An interlayer exciton above a metal gate

The carriers' planes are d = 0.25 apart, and the nearer is 5 from the gate, so v = 1/√(r² + 0.0625) − 1/√(r² + 105.0625). In excitonic units the relative motion in the continuum plane has H = −½∇² + V, with V = −v. Enclose E, the lowest level with angular momentum m = 1.

Bounds are rounded outwards (lower ones down, upper ones up), and coefficients so as to raise the parabola. Gaps and percentages come from the printed numbers.

On radial functions, with measure r dr, H = −½(d²/dr² + (1/r)d/dr) + 0.5/r² + V. Near 0, v ≈ 160/41, and far out v ≈ 52.5/r³. Since V ≥ −1/r, the Coulomb level with no nodes, n = 3/2, gives E ≥ −1²/(2·1.5²) = −2/9. V is concave in r², so it lies below the parabola −0.2511 + 0.005893r² that touches at r = 4.3. Its frequency is ω = √0.011786, so E ≤ −0.2511 + 2ω ≤ −0.0339.

The positive function ψ = r (r + 28)^(−5.88) exp(−0.45r) has
  Hψ/ψ = V − 0.10125 + 0.99/r − 2.961/(r + 28) − 20.2272/(r + 28)².
Interval arithmetic shows that this exceeds −0.129 everywhere, so by Barta's theorem E does too.
Some values, each from the unrounded v:
r | r·v | V | parabola | Hψ/ψ
0.1 | 0.362 | −3.62 | −0.251 | 6.05
0.3 | 0.739 | −2.46 | −0.251 | 0.606
0.8 | 0.877 | −1.10 | −0.247 | −0.0868
2 | 0.801 | −0.400 | −0.228 | −0.128
3 | 0.716 | −0.239 | −0.198 | −0.126
5 | 0.560 | −0.112 | −0.104 | −0.124
8 | 0.384 | −0.0480 | 0.126 | −0.123
20 | 0.110 | −0.00550 | 2.11 | −0.128

Temple's E ≥ ⟨H⟩ − variance/(ρ − ⟨H⟩) needs a floor ρ under all but one level of m = 1. Counting nodes in a staircase below V gives ρ = −0.01. The trial φ = r (1 + 0.96r)exp(−0.96r) has Hφ = r (1.8432 − 0.442368r)exp(−0.96r) + Vφ, so ⟨H⟩ ≈ 0.2304 − 0.3471 = −0.1167, the first term being kinetic, with variance 0.004407. Subtracting 0.004407/0.1067 gives E ≥ −0.159.

Lehmann's and Ritz's bounds from r (1 + αr)exp(−αr), with a geometric sequence of α chosen afresh in each row. The moments (uncertified) are Ritz's, and the variance is that of the mixture with the highest Temple bound. Gaps are relative to the binding at the best upper bound.
functions | first α | ratio | ⟨r⟩ | ⟨v⟩ | variance | lower | upper | gap/binding | seconds, given the α
1 | 0.96 | – | 2.81 | 0.347 | 0.0044 | −0.159 | −0.116 | 0.35 | 0.006
2 | 0.88 | 3 | 2.99 | 0.332 | 4.0e-4 | −0.1241 | −0.1204 | 0.030 | 0.008
3 | 0.75 | 2 | 3.20 | 0.315 | 3.9e-5 | −0.12195 | −0.12163 | 0.0026 | 0.01
5 | 0.7 | 1.5 | 3.20 | 0.315 | 3.2e-6 | −0.121697 | −0.121671 | 2.1e-4 | 0.01
8 | 0.5 | 1.5 | 3.21 | 0.315 | 2.2e-7 | −0.12167689 | −0.12167631 | 4.8e-6 | 0.02
12 | 0.5 | 1.3 | 3.21 | 0.315 | 2.0e-9 | −0.121676531 | −0.121676517 | 1.2e-7 | 0.02

So −0.121676531 ≤ E ≤ −0.121676517. Half of the variance comes from r < 0.55 with one function, and from r < 0.23 with 12. Relative to the binding energy, the earlier lower bounds fall short of the best upper one by 83% (Coulomb) and 6.0% (Barta).

Varying d:
d | parabola | lower | upper
0.0875 | −0.0331 | −0.12672 | −0.12670
0.175 | −0.0335 | −0.12445 | −0.12443
0.25 | −0.0339 | −0.12168 | −0.12167
0.35 | −0.0343 | −0.11738 | −0.11737
0.7 | −0.0346 | −0.10131 | −0.10130